An off-centre donor in a parabolic well and a perpendicular magnetic field

The confinement has ω_z = 2, and B = 0.2 lies along z. In effective atomic units and without spin, H = ½(p + A)² + 2(z − 1)² − 1/r, with A = (−0.1y, 0.1x, 0). Enclose E, the lowest level with L_z = m = 0, in the 3D continuum.

Bounds, including intermediate ones, are rounded outwards (lower ones down, upper ones up), and each ε up to which W ≥ 0 is proved is rounded down. Gaps and percentages come from the printed numbers.

In this sector H = H₀ − 1/r with H₀ = ½p² + 0.005ρ² + 2z² − 4z + 2, where ρ² = x² + y². Its transverse frequency is 0.1. Its spectrum in the sector starts at E₀ = 0.1 + 0.5·2 = 1.1.

Dropping the harmonic terms leaves the Coulomb level n = 1, so E ≥ −1/2. By the diamagnetic inequality, 0.35(p + A)² − 1/r ≥ −0.5/0.7. The rest of H is at least 0.5777, so E ≥ −0.1366. Giving 0.35p² to the attraction puts its level n = 1 at −0.5/0.7. Then H₀ − 0.35p² starts at 1.1·√0.3 ≥ 0.6024. Together, E ≥ −0.1119. From above, the trial function e^(−λr) with nℓ = 1s has ⟨H⟩ = 0.5λ² − λ + 2 + 2.01/λ², and λ = 1.8 gives E ≤ 2.4404.

To prove E ≥ ε, show that H − ε has no negative eigenvalue. For a share t of the kinetic energy, write H − ε = [t(p² + λ²)/2 − 1/r] + W. The bracket is diagonal in the Sturmians, which are Coulomb functions with the common exponent λ and ⟨1/r⟩ = 1. Its entries are tλn − 1, with n = radial nodes + ℓ + 1, so only the first few are negative. If W ≥ 0, then W ≥ WP(PWP)⁻¹PW for any projector P (Aronszajn), and with P on a few Sturmians that leaves a finite matrix. For one function φ, with w = ⟨s, Wφ⟩ on each Sturmian s, the determinant changes sign, so that one negative eigenvalue is lifted, if ⟨φ, Wφ⟩ + Σw²/(tλn − 1) < 0. Sturmians left out of a table have w = 0.

Take t = 0.25, λ = 2.5 and ε = 0.17. Then H₀ − 0.125p² starts at 1.1·√0.75 ≥ 0.95262. That is at least ε + tλ²/2 = 0.95125, so W ≥ 0. For the single Sturmian φ with nℓ = 1s,
  Wφ = [1.875/r − 1.295 + 0.005ρ² + 2z² − 4z]φ.
The table has each operator's element between s and φ at λ = 1. By scaling, w is their sum with the weights −1.295/2.5 = −0.518, 0.005/2.5³ = 0.00032, 2/2.5³ = 0.128 and −4/2.5² = −0.64, plus 1.875 for s = φ.
s (nℓ) | overlap | ρ² | z² | z | w | tλn − 1 | w²/(tλn − 1)
1s | 1 | 2 | 1 | 0 | 1.486 | −0.375 | −5.889
2s | −√2/2 | −3√2 | −3√2/2 | 0 | 0.09339 | 0.25 | 0.03489
2p | 0 | 0 | 0 | √2 | −0.9051 | 0.25 | 3.277
3s | 0 | 2√3 | √3 | 0 | 0.2228 | 0.875 | 0.05673
3p | 0 | 0 | 0 | −√2/2 | 0.4525 | 0.875 | 0.2340
3d | 0 | −√6 | √6 | 0 | 0.3128 | 0.875 | 0.1118
4s | 0 | −1 | −1/2 | 0 | −0.06432 | 1.5 | 0.0028
4d | 0 | 1 | −1 | 0 | −0.1277 | 1.5 | 0.011
The last column and ⟨φ, Wφ⟩ = 1.486 add up to −0.67 < 0. That lifts the bracket's only negative entry, so E ≥ 0.17.

A mixture φ = Σ c·s does better, at t = 0.32, λ = 1.8 and ε = 0.34. Then H₀ − 0.16p² starts at 1.1·√0.68 ≥ 0.90708. That covers ε + tλ²/2 = 0.8584. With ⟨X⟩ for ⟨s, Xφ⟩ at λ = 1.8,
  w = ⟨s, Wφ⟩ = 1.224·n·c + 0.04⟨1⟩ + 0.005⟨ρ²⟩ + 2⟨z²⟩ − 4⟨z⟩.
s (nℓ) | c | ⟨1⟩ | ⟨ρ²⟩ | ⟨z²⟩ | ⟨z⟩ | w | tλn − 1 | w²/(tλn − 1)
1s | 4 | 2.222 | 1.372 | 0.6859 | 0.4365 | 4.618 | −0.424 | −50.30
2s | 0 | −1.5713 | −2.9099 | −1.4550 | −0.92593 | 0.7163 | 0.152 | 3.376
2p | 1 | 1.111 | 1.029 | 1.543 | 1.746 | −1.400 | 0.152 | 12.89
3s | 0 | 0 | 2.3759 | 1.1880 | 0.75602 | −0.6362 | 0.728 | 0.5560
3p | 0 | −0.5556 | −1.543 | −2.315 | −0.8730 | −1.168 | 0.728 | 1.874
3d | 0 | 0 | −1.68003 | 1.68003 | 1.06917 | −0.9250 | 0.728 | 1.175
4s | 0 | 0 | −0.6859 | −0.3429 | −0.2182 | 0.1836 | 1.304 | 0.026
4p | 0 | 0 | 0.9760 | 1.464 | 0 | 2.933 | 1.304 | 6.597
4d | 0 | 0 | 0.6859 | −0.6859 | −0.4365 | 0.3776 | 1.304 | 0.11
4f | 0 | 0 | −1.3013 | 1.3013 | 0 | 2.596 | 1.304 | 5.168
5p | 0 | 0 | −0.23005 | −0.34507 | 0 | −0.6913 | 1.88 | 0.2542
5f | 0 | 0 | 0.4601 | −0.4601 | 0 | −0.9179 | 1.88 | 0.4482
Here Σ cw = 17.07 and the last column sums to −17.83. Their total is negative, so E ≥ 0.34.

Now P takes all Sturmians with n ≤ N. The upper bound is Rayleigh–Ritz's in the same shells, with its own λ, and both are checked in interval arithmetic.
N | functions | λ | t | lower | upper | gap/binding | seconds, given λ
1 | 1 | 2.4 | 0.26 | 0.16 | 2.5 | 4.0 | 0.01
2 | 3 | 2.2 | 0.224 | 0.41 | 0.87 | 0.79 | 0.01
3 | 6 | 2.7 | 0.155 | 0.443 | 0.71 | 0.46 | 0.01
5 | 15 | 2.7 | 0.144 | 0.492 | 0.568 | 0.13 | 0.02
7 | 28 | 3 | 0.116 | 0.507 | 0.533 | 0.045 | 0.02
10 | 55 | 3 | 0.115 | 0.5173 | 0.5238 | 0.011 | 0.03
14 | 105 | 4 | 0.0677 | 0.52041 | 0.52107 | 0.0011 | 0.05
20 | 210 | 4 | 0.06767 | 0.520736 | 0.5207596 | 4.1e-5 | 0.2
28 | 406 | 4 | 0.06767 | 0.52075211 | 0.52075256 | 7.8e-7 | 0.9
λ and t are only roughly tuned in each row, so a row can do worse than an earlier bound. The binding energy obeys 0.57924744 ≤ E₀ − E ≤ 0.57924789, and relative gaps use its lower end. The earlier lower bounds fall short of the best upper one by 176% (free atom), 113% (diamagnetic inequality), 109% (shared kinetic energy), 61% (one-function projection) and 31% (mixture). For a host like GaAs (mass 0.067, permittivity 12.5) the energy unit is 11.7 meV, so this level lies about 6.78 meV below E₀ at 1.35 T.

Keeping only the lowest angular momenta, at N = 20 and the same λ, with t searched afresh:
max ℓ | its weight in ψ at N = 28 (uncertified) | lower | upper
0 | 0.5711 | −0.03 | 2.4
1 | 0.3397 | 0.33 | 0.77
2 | 0.0190 | 0.457 | 0.66
3 | 0.0518 | 0.465 | 0.593
4 | 0.0063 | 0.503 | 0.554

At N = 20 and λ = 4, a small t leaves more Sturmians with tλn < 1, and a large t makes W ≥ 0 fail sooner:
t | 1/(tλ) | W ≥ 0 is proved up to ε = | lower
0.007 | 35.7 | 1.0401 | none found
0.02 | 12.5 | 0.9289 | 0.52007
0.04 | 6.25 | 0.7577 | 0.52058
0.06767 | 3.69 | 0.52076 | 0.520736
0.13 | 1.92 | −0.0140 | −0.015

The best Ritz function's moments (uncertified), with the first trial's in brackets, are ⟨1/r⟩ ≈ 0.758 (1.80), ⟨ρ²⟩ ≈ 2.47 (0.617), ⟨z²⟩ ≈ 1.07 (0.309) and ⟨z⟩ ≈ 0.899 (0).

Other levels, bounded the same way:
sector | level | lower | upper | level − E ≥ | ≤
m = −1 | 1 | 0.79095 | 0.79100 | 0.27019 | 0.27025
m = −2 | 1 | 0.87701 | 0.87735 | 0.35625 | 0.35660
m = −3 | 1 | 0.9179 | 0.9190 | 0.3971 | 0.3983

The sector's lowest level of H + gz is concave in g, and its slope is the mean ⟨z⟩. So the chords between lower bounds at ±g and E ≤ 0.52075256 enclose that mean.
g | lower at g | lower at −g | mean ≥ | ≤
1 | 1.28240694 | −0.51741305 | 0.76 | 1.04
0.1 | 0.60924445 | 0.42947417 | 0.884 | 0.913
0.01 | 0.52972659 | 0.51174884 | 0.8974 | 0.9004